Building a superpotential for a soft-core van der Waals well in two dimensions, one function at a time

In the continuum in two dimensions, H = −∇² + V(r) (ħ = 1, mass ½), with V(r) = −15/(1 + r⁶). Bound the lowest level E with m = 0 and with |m| = 1 by factorizing H. Errors are relative to the binding energy.

Bounds are rounded outwards (lower ones down, upper ones up). Errors come from the printed numbers, unless stated otherwise.

For m = 0 and any φ(r), let A = d/dr − 1/(2r) + φ. On reduced radial functions H = A†A + L, where L = V + φ′ + φ/r − φ², so E ≥ inf L (Barta), as A†A ≥ 0. If the solution of Au = 0 has a finite norm and energy, it gives the upper bound ⟨L⟩. Maximizing inf L is a convex problem. Of 27 candidate terms, each step adds the one that does best and can be rounded and proved in interval arithmetic, with near ties going to the shorter formula. A few of the others, picked by rank, are compared with it, using unrounded and uncertified optima. The tables give each step's bounds, L at a few radii, and the time to round and prove the lower bound. Errors are measured from the middle of the node count's interval.

1. Alone, r/(4 + r²) leaves an error of 13%. Using r e^(−0.25r²) instead would make it about the same, and using r/√(4 + r²) instead would make it 1.1 times as large. With φ = 10r/(4 + r²), L = 20/(4 + r²) − 120r²/(4 + r²)² − 15/(1 + r⁶) ≥ −12.1, tightest at r ≈ 0.63. Here u = √r (4 + r²)⁻⁵.
2. Adding r/(1 + r²) removes 56% of the error. That gain would be about as large with r/√(0.25 + r²), under 1% with e^(−r) and under 1% with a constant. With φ = 18.4r/(4 + r²) − 2.75r/(1 + r²), L = −5.5/(1 + r²) + 36.8/(4 + r²) − 2.0625r²/(1 + r²)² + 101.2r²/((1 + r²)(4 + r²)) − 375.36r²/(4 + r²)² − 15/(1 + r⁶) ≥ −11.31, tightest at r ≈ 0, 0.57 and 2.5. Here u = √r (1 + r²)^(1.375) (4 + r²)^(−9.2).
3. Adding r e^(−0.25r²) removes 43% of the error. That gain would be 65% as large with r/√(4 + r²), under 1% with 1/√r and under 1% with 1/r. The term r/(4 + r²) drops out. With φ = −4.5r/(1 + r²) + 6.49r e^(−0.25r²), L = −9/(1 + r²) − 11.25r²/(1 + r²)² − 15/(1 + r⁶) + 12.98e^(−0.25r²) − 3.245r²e^(−0.25r²) + 58.41r²e^(−0.25r²)/(1 + r²) − 42.1201r²e^(−0.5r²) ≥ −11.04, tightest at r ≈ 0, 0.71 and 1.6.
4. Adding r e^(−r) removes 39% of the error. That gain would be 97% as large with r/(0.25 + r²). With φ = −7r/(1 + r²) + 6.7r e^(−0.25r²) + 2.8r e^(−r), L = −14/(1 + r²) + 5.6e^(−r) − 2.8r e^(−r) − 35r²/(1 + r²)² + 39.2r²e^(−r)/(1 + r²) − 15/(1 + r⁶) + 13.4e^(−0.25r²) − 3.35r²e^(−0.25r²) − 7.84r²e^(−2r) + 93.8r²e^(−0.25r²)/(1 + r²) − 37.52r²e^(−r(1 + 0.25r)) − 44.89r²e^(−0.5r²) ≥ −10.9, tightest at r ≈ 0.25 and 0.66.

A validated node count gives −10.686 < E < −10.685.
step | lower | error | upper | error | L(0.04) | L(0.25) | L(0.51) | L(0.83) | L(1) | time
1 | −12.1 | 13% | −10.43 | 2.4% | −10.0 | −10.5 | −11.8 | −10.8 | −8.3 | 10 ms
2 | −11.31 | 5.8% | −10.57 | 1.1% | −11.30 | −11.18 | −11.28 | −10.17 | −8.30 | 50 ms
3 | −11.04 | 3.3% | u ∉ L² | – | −11.01 | −10.68 | −10.68 | −10.81 | −10.03 | 50 ms
4 | −10.9 | 2.0% | u ∉ L² | – | −10.30 | −10.89 | −10.82 | −10.53 | −9.69 | 70 ms

Refitting without one term multiplies the final unrounded error by 4.2 (r/(1 + r²)), 9.4 (r e^(−0.25r²)) and 1.6 (r e^(−r)). At step 4 the dual optimum (uncertified), the lowest-energy distribution that these terms can't rule out, puts probabilities 0.347, 0.592 and 0.061 at r ≈ 0.237, 0.663 and 1.61. Its ⟨r⟩ ≈ 0.573 and ⟨V⟩ ≈ −13.4 compare with the true 0.541 and −13.4.

For |m| = 1, L = V + φ′ + 3φ/r − φ².

1. Alone, r/(4 + r²) leaves an error of 25%. Using r e^(−0.25r²) instead would make it about the same, and using r e^(−0.5r) instead would make it 1.2 times as large. With φ = 13r/(4 + r²), L = 52/(4 + r²) − 195r²/(4 + r²)² − 15/(1 + r⁶) ≥ −6.62, tightest at r ≈ 0.73 and 2.6. Here u = r^(3/2) (4 + r²)^(−13/2).
2. Adding r e^(−4r²) removes 24% of the error. That gain would be 60% as large with r/√(1 + r²). With φ = 12.7r/(4 + r²) − r e^(−4r²), L = 50.8/(4 + r²) − 186.69r²/(4 + r²)² − 15/(1 + r⁶) − 4e^(−4r²) + 8r²e^(−4r²) + 25.4r²e^(−4r²)/(4 + r²) − r²e^(−8r²) ≥ −6.3, tightest at r ≈ 0, 0.72 and 2.6. Here u = r^(3/2) (4 + r²)^(−6.35) exp(−0.125e^(−4r²)).
3. Adding e^(−r) removes 37% of the error. That gain would be 98% as large with 1/(1 + r). With φ = 12r/(4 + r²) − 4r e^(−4r²) + 1.11e^(−r), L = 48/(4 + r²) + 3.33e^(−r)/r − 1.11e^(−r) − 168r²/(4 + r²)² − 26.64r e^(−r)/(4 + r²) − 15/(1 + r⁶) − 1.2321e^(−2r) − 16e^(−4r²) + 32r²e^(−4r²) + 96r²e^(−4r²)/(4 + r²) + 8.88r e^(−r(1 + 4r)) − 16r²e^(−8r²) ≥ −5.93, tightest at r ≈ 0.32, 0.81 and 2.4.

A validated node count gives −5.2920 < E < −5.2919.
step | lower | error | upper | error | L(0.2) | L(0.49) | L(0.77) | L(1.1) | L(2) | time
1 | −6.62 | 25% | −5.247 | 0.85% | −2.61 | −5.14 | −6.57 | −4.12 | −5.92 | 20 ms
2 | −6.3 | 19% | −5.224 | 1.3% | −5.83 | −5.59 | −6.23 | −3.89 | −5.55 | 50 ms
3 | −5.93 | 12% | −5.276 | 0.30% | −3.67 | −5.23 | −5.88 | −4.68 | −5.58 | 80 ms

At step 3 the dual optimum (uncertified), the lowest-energy distribution that these terms can't rule out, puts probabilities 0.16, 0.76 and 0.08 at r ≈ 0.323, 0.822 and 2.44. Its ⟨r⟩ ≈ 0.872 and ⟨V⟩ ≈ −11.1 compare with the true 0.806 and −10.7.

These factorizations alone put the excitation energy between 4.64 and 5.63.